Rotating before bounding: a compass model in a field on an open chain of three sites

Each site has a spin ½ with Pauli matrices X, Y, Z, and a string is a product of these. Enclose the lowest eigenvalue E₀ of
  (a) H = −2Z₁Z₂ − 2X₂X₃ − Z₁ − Z₂ − Z₃
  (b) H = −3Z₁Z₂ − 3X₂X₃ − X₁ − X₂ − X₃

Bounds, including intermediate ones, are rounded outwards (lower ones down, upper ones up). Percentages come from the rounded numbers as printed.

(a) A sum Σ aP of mutually anticommuting strings squares to Σ a², so it is at least −√(Σ a²). Splitting the terms into such groups,
  −2Z₁Z₂ − 2X₂X₃ ≥ −√(4 + 4) = −2√2
  −Z₁ − Z₂ − Z₃ ≥ −3 (term by term)
and E₀ ≥ −3 − 2√2 ≥ −5.8285.

A unitary U = exp(iθG/2) keeps the spectrum but changes this bound, so G and θ can be chosen to improve it. A string P that anticommutes with G becomes U†PU = cP + i·sPG, where c = cos θ and s = sin θ. G = Y₂X₃ with c = 0.96, s = 0.28 sends
  −2Z₁Z₂ → −1.92Z₁Z₂ − 0.56Z₁X₂X₃, −2X₂X₃ → −1.92X₂X₃ + 0.56Z₂, −Z₂ → −0.96Z₂ − 0.28X₂X₃, −Z₃ → −0.96Z₃ + 0.28Y₂Y₃
and gives H′ = −1.92Z₁Z₂ − 0.56Z₁X₂X₃ − 2.2X₂X₃ − 0.4Z₂ − Z₁ − 0.96Z₃ + 0.28Y₂Y₃.

Grouping again,
  −Z₁ ≥ −1
  −0.4Z₂ + 0.28Y₂Y₃ ≥ −0.489
  −1.92Z₁Z₂ − 2.2X₂X₃ ≥ −2.92
  −0.56Z₁X₂X₃ − 0.96Z₃ ≥ −1.112
so E₀ ≥ −5.521.

For an upper bound, use the original H and take the state (unnormalized, with Z = 1 on ↑):
  4|↑↑↑⟩ + |↑↓↓⟩ on sites 1, 2 and 3, with ⟨Z₁⟩ = 1, ⟨Z₂⟩ = ⟨Z₃⟩ = ⟨Z₁Z₂⟩ = 15/17, ⟨X₂X₃⟩ = 8/17
This gives ⟨H⟩ = −2·(15/17) − 2·(8/17) − 1 − 15/17 − 15/17 = −93/17 ≤ −5.4705.

Hence −5.521 ≤ E₀ ≤ −5.4705, a gap of 0.92% of the trial energy's depth below the spectrum's mean (at 0). Numerically (uncertified) E₀ ≈ −5.4721, so the lower bound has 97% of the slack.

(b) Grouping the terms,
  −3Z₁Z₂ − 3X₂X₃ ≥ −√(9 + 9) = −3√2
  −X₁ − X₂ − X₃ ≥ −3 (term by term)
and E₀ ≥ −3 − 3√2 ≥ −7.2427.

G = Y₁Z₂ with c = 0.96, s = −0.28 sends
  −3Z₁Z₂ → −2.88Z₁Z₂ + 0.84X₁, −3X₂X₃ → −2.88X₂X₃ + 0.84Y₁Y₂X₃, −X₁ → −0.96X₁ − 0.28Z₁Z₂, −X₂ → −0.96X₂ + 0.28Y₁Y₂
and gives H′ = −3.16Z₁Z₂ − 0.12X₁ − 2.88X₂X₃ + 0.84Y₁Y₂X₃ − 0.96X₂ + 0.28Y₁Y₂ − X₃.

Grouping again,
  −0.12X₁ + 0.28Y₁Y₂ ≥ −0.305
  −0.96X₂ + 0.84Y₁Y₂X₃ ≥ −1.276
  −3.16Z₁Z₂ − 2.88X₂X₃ ≥ −4.276
  −X₃ ≥ −1
so E₀ ≥ −6.857.

For an upper bound, use the original H and take these blocks side by side:
  7|↑↑⟩ + 4|↑↓⟩ + 4|↓↑⟩ + 7|↓↓⟩ on sites 1 and 2, with ⟨X₁⟩ = ⟨X₂⟩ = 56/65, ⟨Z₁Z₂⟩ = 33/65
  |↑⟩ + |↓⟩ on site 3, with ⟨X₃⟩ = 1
A term's mean is the product of its parts' means in the blocks. This gives ⟨H⟩ = −3·(33/65) − 3·(56/65) − 56/65 − 56/65 − 1 = −444/65 ≤ −6.8307.

Hence −6.857 ≤ E₀ ≤ −6.8307, a gap of 0.39% of the trial energy's depth below the spectrum's mean (at 0). Numerically E₀ ≈ −6.8310, so the lower bound has 99% of the slack.